Classical spins with compass, Kitaev and single-ion terms on the square lattice, with J₁, K₁, K₂ and A

The infinite square lattice consists of the integer points (x, y), with metric R² = x² + y². Each site has a classical unit vector S in three dimensions, and each pair of class 1 has the energy J₁ S·S′ + K₁(n·S)(n·S′) and each pair of class 2 has the energy K₂ S_γS′_γ. For the separation (x, y) from S to S′, n is the shortest integer vector along (x, y, 0), and γ is the axis on which n vanishes. Each site adds A S_z².

class | R² | example | pairs per site
1 | 1 | (0,0) to (1,0) | 2
2 | 2 | (0,0) to (1,1) | 2

Bound the ground-state energy per site, E₀, for (J₁, K₁, K₂, A) = (6, −5, 3, −1), (3, −5, 2, −2), (−5, 4, 1, −2) and (6, −1, 2, −2).

Lower bounds given as decimals are rounded down. Gaps come from the printed bounds.

The Luttinger–Tisza method relaxes |S| = 1 on every site to ⟨|S|²⟩ = 1 on average. The energy is then a quadratic form in Fourier modes, so E₀ ≥ min λ(k), where λ is the lowest eigenvalue of Λ = ½ Σ M e^(ik·r), summed over the separations r, with M the matrix of a bond S·MS′ (and twice the single-ion matrix at r = 0). Here k·r = ux + vy. The nonzero upper entries are
Λ(x,x) = J₁(cos u + cos v) + K₁ cos u
Λ(y,y) = J₁(cos u + cos v) + K₁ cos v
Λ(z,z) = J₁(cos u + cos v) + 2K₂ cos u cos v + A

Symmetric points of the zone, with some exact eigenvalues, are:
k₁ = (0°, 0°): 2J₁ + K₁ (×2), 2J₁ + 2K₂ + A
k₂ = (180°, 0°): A − 2K₂, −K₁, K₁
k₃ = (180°, 180°): −2J₁ − K₁ (×2), 2K₂ + A − 2J₁

For (6, −5, 3, −1), the largest singular value of M is 6 in class 1 and 3 in class 2, and the single-ion term is at least −1, so term by term E₀ ≥ −2·6 − 2·3 − 1 = −19.
In floating point, λ = 7, −7, −7 at the symmetric points. The least found is −7, at k₂ and k₃. A grid of N steps along each reciprocal period misses at most B(2π/N)²/8, where B sums bounds on Λ's second derivatives in those phases. With B = 24, the grids N = 8, 64, 8192 (refined only where needed, in interval arithmetic) each have the least λ = −7, and so prove E₀ ≥ −8.9, −7.029, −7.0001, in 4 s.
Collinear spins with periods (1,1), (1,−1), pointing along [0,−1,0] at (0,0); [0,1,0] at (1,0), have energies per site, coupling by coupling, of (−12, 5, 0, 0) and E = −7. So −7.0001 ≤ E₀ ≤ −7. Relative to the size of the upper bound, the gaps were 171% (terms) and 0.0014% (Luttinger–Tisza, all from the grid and rounding).

For (3, −5, 2, −2), the largest singular value of M is 3 in class 1 and 2 in class 2, and the single-ion term is at least −2, so term by term E₀ ≥ −2·3 − 2·2 − 2 = −12.
Here λ = 1, −6, −4 at the symmetric points. The least found is −6, at k₂. With B = 14, the grids N = 8, 64, 8192 each have the least λ = −6, and so prove E₀ ≥ −7.1, −6.017, −6.0001.
Collinear spins with periods (1,0), (0,2), pointing along [0,0,−1] at (0,0); [0,0,1] at (0,1), have energies (0, 0, −4, −2) and E = −6. So −6.0001 ≤ E₀ ≤ −6. The gaps were 100% (terms) and 0.0017% (Luttinger–Tisza, all from the grid and rounding).

For (−5, 4, 1, −2), the largest singular value of M is 5 in class 1 and 1 in class 2, and the single-ion term is at least −2, so term by term E₀ ≥ −2·5 − 2·1 − 2 = −14.
Here λ = −10, −4, 6 at the symmetric points. The least found is −10, at k₁. With B = 14, the grids N = 8, 64, 8192 each have the least λ = −10, and so prove E₀ ≥ −11.1, −10.017, −10.0001.
Parallel spins along (0,0,−1) have energies (−10, 0, 2, −2) and E = −10. So −10.0001 ≤ E₀ ≤ −10. The gaps were 40% (terms) and 0.0010% (Luttinger–Tisza, all from the grid and rounding).

For (6, −1, 2, −2), the largest singular value of M is 6 in class 1 and 2 in class 2, and the single-ion term is at least −2, so term by term E₀ ≥ −2·6 − 2·2 − 2 = −18.
Here λ = 11, −6, −11 at the symmetric points. The least found is −11, at k₃. With B = 20, the grids N = 8, 64, 8192 each have the least λ = −11, and so prove E₀ ≥ −12.6, −11.025, −11.0001.
Collinear spins with periods (1,1), (1,−1), pointing along [0,−1,0] at (0,0); [0,1,0] at (1,0), have energies (−12, 1, 0, 0) and E = −11. So −11.0001 ≤ E₀ ≤ −11. The gaps were 64% (terms) and 0.00091% (Luttinger–Tisza, all from the grid and rounding).